A rational local energy for a sech-type well on the line

(a) A particle on the line has H = −d²/dx² + V with V = −8 sech²x − 2 sech⁴x (ħ²/2m = 1). E₀ is its lowest energy. Bound E₀ by Barta's inequality, with a polynomial factor in the positive function, and by a trial state.
(b) As in (a), with V = −8 sech²x − 10 sech⁴x.
(c) As in (a), with V = −8 sech²x − 16 sech⁴x.

Bounds are rounded outwards (lower ones down, upper ones up). Gaps and percentages come from the rounded numbers as printed.

(a) The ground state has no node, so work among even states. Put y = sech²x ∈ (0, 1], so that y′ = −2y tanh x, tanh²x = 1 − y and V = −8y − 2y².

If ψ > 0 and U = Hψ/ψ, the energy of any gψ is ∫ψ²(g′² + Ug²), so E₀ ≥ inf U.

Take ψ = φ = (sech x)^(8/3). Then
  ψ′/φ = −(8/3) tanh x
  ψ″/φ = 64/9 − 88y/9
  U = −64/9 + 16y/9 − 2y²
  U + 22/3 = 2/9 + 16y/9 − 2y² = (1 − y)(2/9 + 2y) ≥ 0
so E₀ ≥ −22/3 > −7.33334.

Take ψ = (1 + 59y/400)φ with φ = (sech x)^(66/25). Then
  ψ′/φ = (−66/25 − 1711y/2500) tanh x
  ψ″/φ = 4356/625 − 100531y/15625 − 241251y²/62500
  U = (−4356/625 − 24469y/15625 + 42501y²/62500 − 59y³/200)/(1 + 59y/400)
  (400 + 59y)(U + 888/125) = 1344/25 − 129544y/625 + 170004y²/625 − 118y³ = (1 − y)[118(y − 2/3)² + 922/1125 + 6238y/1875] + 62/125 ≥ 0
so E₀ ≥ −888/125 = −7.104.

Upper bound. The mean energy of any trial state is at least E₀. The state ψ = (sech x)^a has ⟨yⁿ⁺¹⟩/⟨yⁿ⟩ = 2(a + n)/(2a + 2n + 1), and kinetic energy a²/(2a + 1). So ⟨H⟩ = a²/(2a + 1) − 16a/(2a + 1) − 8a(a + 1)/((2a + 1)(2a + 3)), which has a minimum near a = 2.82, and a = 14/5 gives E₀ ≤ 196/165 − 224/33 − 2128/1419 = −50372/7095 < −7.09964.

So −7.10400 ≤ E₀ ≤ −7.09964, a gap of 0.15% of the zero-point energy (2.90). Numerically (uncertified) E₀ ≈ −7.100058. On the same scale the lower bounds −7.33334 and −7.10400 miss it by 8.0% and 0.14%, and the upper by 0.014%.

(b) Put y = sech²x ∈ (0, 1], so that y′ = −2y tanh x, tanh²x = 1 − y and V = −8y − 10y².

Take ψ = φ = (sech x)^(11/3). Then
  ψ′/φ = −(11/3) tanh x
  ψ″/φ = 121/9 − 154y/9
  U = −121/9 + 82y/9 − 10y²
  U + 43/3 = 8/9 + 82y/9 − 10y² = (1 − y)(8/9 + 10y) ≥ 0
so E₀ ≥ −43/3 > −14.3334.

Take ψ = (1 + 4y/3)φ with φ = (sech x)^(10/3). Then
  ψ′/φ = (−10/3 − 64y/9) tanh x
  ψ″/φ = 100/9 + 634y/27 − 1216y²/27
  U = (−100/9 − 850y/27 + 658y²/27 − 40y³/3)/(1 + 4y/3)
  (3 + 4y)(U + 541/40) = 869/120 − 3631y/90 + 658y²/9 − 40y³ = (1 − y)[40(y − 149/360)² + 247/648] + 1/120 ≥ 0
so E₀ ≥ −541/40 = −13.525.

Upper bound. The state ψ = (sech x)^a has ⟨yⁿ⁺¹⟩/⟨yⁿ⟩ = 2(a + n)/(2a + 2n + 1), and kinetic energy a²/(2a + 1). So ⟨H⟩ = a²/(2a + 1) − 16a/(2a + 1) − 40a(a + 1)/((2a + 1)(2a + 3)), which has a minimum near a = 4.35, and a = 13/3 gives E₀ ≤ 169/87 − 208/29 − 1664/203 = −8177/609 < −13.4269.

So −13.5250 ≤ E₀ ≤ −13.4269, a gap of 2.1% of the zero-point energy (4.57). Numerically (uncertified) E₀ ≈ −13.42920. On the same scale the lower bounds −14.3334 and −13.5250 miss it by 20% and 2.1%, and the upper by 0.050%.

(c) Put y = sech²x ∈ (0, 1], so that y′ = −2y tanh x, tanh²x = 1 − y and V = −8y − 16y².

Take ψ = φ = (sech x)^(13/3). Then
  ψ′/φ = −(13/3) tanh x
  ψ″/φ = 169/9 − 208y/9
  U = −169/9 + 136y/9 − 16y²
  U + 59/3 = 8/9 + 136y/9 − 16y² = (1 − y)(8/9 + 16y) ≥ 0
so E₀ ≥ −59/3 > −19.6667.

Take ψ = (1 + 7y/4)φ with φ = sech⁴x. Then
  ψ′/φ = (−4 − 21y/2) tanh x
  ψ″/φ = 16 + 43y − 147y²/2
  U = (−16 − 51y + 87y²/2 − 28y³)/(1 + 7y/4)
  (4 + 7y)(U + 75/4) = 11 − 291y/4 + 174y² − 112y³ = (1 − y)[112(y − 31/112)² + 243/112] + 1/4 ≥ 0
so E₀ ≥ −75/4 = −18.75.

Upper bound, from the last function. Averaging over the normalized φ², ⟨yⁿ⁺¹⟩/⟨yⁿ⟩ = 2(n + 4)/(2n + 9), so ⟨y⟩ = 8/9, ⟨y²⟩ = 80/99, ⟨y³⟩ = 320/429 and ⟨y⁴⟩ = 896/1287. Then
  norm = ⟨1 + 7y/2 + 49y²/16⟩ = 1 + 28/9 + 245/99 = 652/99
  kinetic = ⟨16 + 68y + 105y²/4 − 441y³/4⟩ = 16 + 544/9 + 700/33 − 11760/143 = 1804/117
  potential = ⟨−8y − 44y² − 161y³/2 − 49y⁴⟩ = −64/9 − 320/9 − 25760/429 − 43904/1287 = −176096/1287
and E₀ ≤ (1804/117 − 176096/1287)/(652/99) = −39063/2119 < −18.4346.

So −18.7500 ≤ E₀ ≤ −18.4346, a gap of 5.7% of the zero-point energy (5.56). Numerically (uncertified) E₀ ≈ −18.43726. On the same scale the lower bounds −19.6667 and −18.7500 miss it by 22% and 5.6%, and the upper by 0.048%.